Seven quantum particles joined as a network of 9 bonds: bounds from springs

Seven distinguishable particles of mass 1 move in the two-dimensional continuum at zero total momentum. They are bonded along 12, 14, 15, 23, 34, 35, 47, 56, 67, and H = Σpᵢ²/2mᵢ + Σ_bonds v(r), with ħ = 1. Bound the ground-state energy E for v = ln r and v = r.

Bounds are rounded outwards (lower ones down, upper ones up), and the constants in their formulas in the safe direction. Percentages come from the printed numbers.

If the kinetic energy is at least Σap², with each p conjugate to its bond, then E is at least the sum of the lowest levels e(a) of ap² + v. The naive split divides each particle's 1/2m equally among its bonds. Any springs kr²/2 on the bonds give a split that wastes nothing: if their ground state has ⟨r²⟩ = D on a bond, then a = kD²/2 and p = Σₗ⟨rₗ·r⟩pₗ/⟨r²⟩ (optimized Hall–Post). In the tables D, a and e are rounded down in turn, and sums count each bond of a row. For k = 1 the normal modes' z = ω² solve (z − 1)(z − 2)(z − 3)(z − 4)(z² − 8z + 14) = 0, and are 1, 2, 2.59, 3, 4, 5.41, so Σω = ΣD ≈ 10.08.
bonds | naive a | D | a
12, 23 | 1/6 + 1/4 = 5/12 | 1.130682 | 0.639220
14, 15, 34, 35 | 1/6 + 1/6 = 1/3 | 1.067667 | 0.569956
47, 56 | 1/6 + 1/4 = 5/12 | 1.171003 | 0.685624
67 | 1/4 + 1/4 = 1/2 | 1.207106 | 0.728552

For v = ln r, scaling gives e(a) ≥ 0.526508 + (ln a)/2. The best springs obey k ∝ 1/D, solved by iteration (0.06 s) and rounded.
bond | naive e | e at k = 1 | tuned k | D | a | e
12 (×2) | 0.0887 | 0.3027 | 0.92 | 1.16952 | 0.62917 | 0.2948
14 (×4) | −0.0228 | 0.2454 | 1 | 1.07919 | 0.58232 | 0.2561
47 (×2) | 0.0887 | 0.3377 | 0.86 | 1.25336 | 0.67549 | 0.3303
67 | 0.1799 | 0.3681 | 0.82 | 1.31921 | 0.71352 | 0.3577
Summing over bonds gives E ≥ 0.4435 (naive), 2.6305 (k = 1) and 2.6323 (tuned k). Parabolas α + 0.86 kr²/2 that touch v lie above it, so envelope theory gives Σα + Σω ≤ −3.4878 + 9.7063 × √0.86, and E ≤ 5.5135. A Gaussian with variances sD has ⟨H⟩ ≤ 2.4266/s + 4.5 ln s + 1.1951, so E ≤ 2.9160 at s = 0.539. Write it as exp(−ρ²/4s). Any function of this hyperradius ρ sees at most −0.80887∇² + 9 ln ρ − 9.6015 in 12 dimensions, the operator that reproduces those terms, so E ≤ 2.8550.
Thus 2.6323 ≤ E ≤ 2.8550. Relative to ⟨T⟩ = 4.5, the three splits fall short by 54%, 5.0% and 4.9%, and the envelope misses by 59%. Tuning the springs closes under 1% of the gap left at k = 1.

For v = r, scaling gives e(a) ≥ 1.73721 a^(1/3). The best springs obey k ∝ 1/√D, solved by iteration (0.05 s) and rounded.
bond | naive e | e at k = 1 | tuned k | D | a | e
12 (×2) | 1.297 | 1.49647 | 0.97 | 1.144732 | 0.635549 | 1.49360
14 (×4) | 1.204 | 1.44034 | 1 | 1.072231 | 0.574839 | 1.44444
47 (×2) | 1.297 | 1.53184 | 0.94 | 1.203507 | 0.680761 | 1.52821
67 | 1.378 | 1.56316 | 0.93 | 1.247900 | 0.724123 | 1.55999
Summing over bonds gives E ≥ 11.382 (naive), 13.38114 (k = 1) and 13.38137 (tuned k). Parabolas α + 0.955 kr²/2 that touch v lie above it, so envelope theory gives Σα + Σω ≤ 4.851 + 9.933 × √0.955, and E ≤ 14.558. A Gaussian with variances sD has ⟨H⟩ ≤ 2.48322/s + 12.0231 √s, so E ≤ 13.432 at s = 0.555. Functions of its hyperradius see at most −0.827740∇² + 3.54376 ρ in 12 dimensions, so E ≤ 13.420.
Thus 13.38137 ≤ E ≤ 13.420. Relative to the best upper bound, the three splits fall short by 15%, 0.29% and 0.29%, and the envelope misses by 8.5%. Tuning the springs closes under 1% of the gap left at k = 1.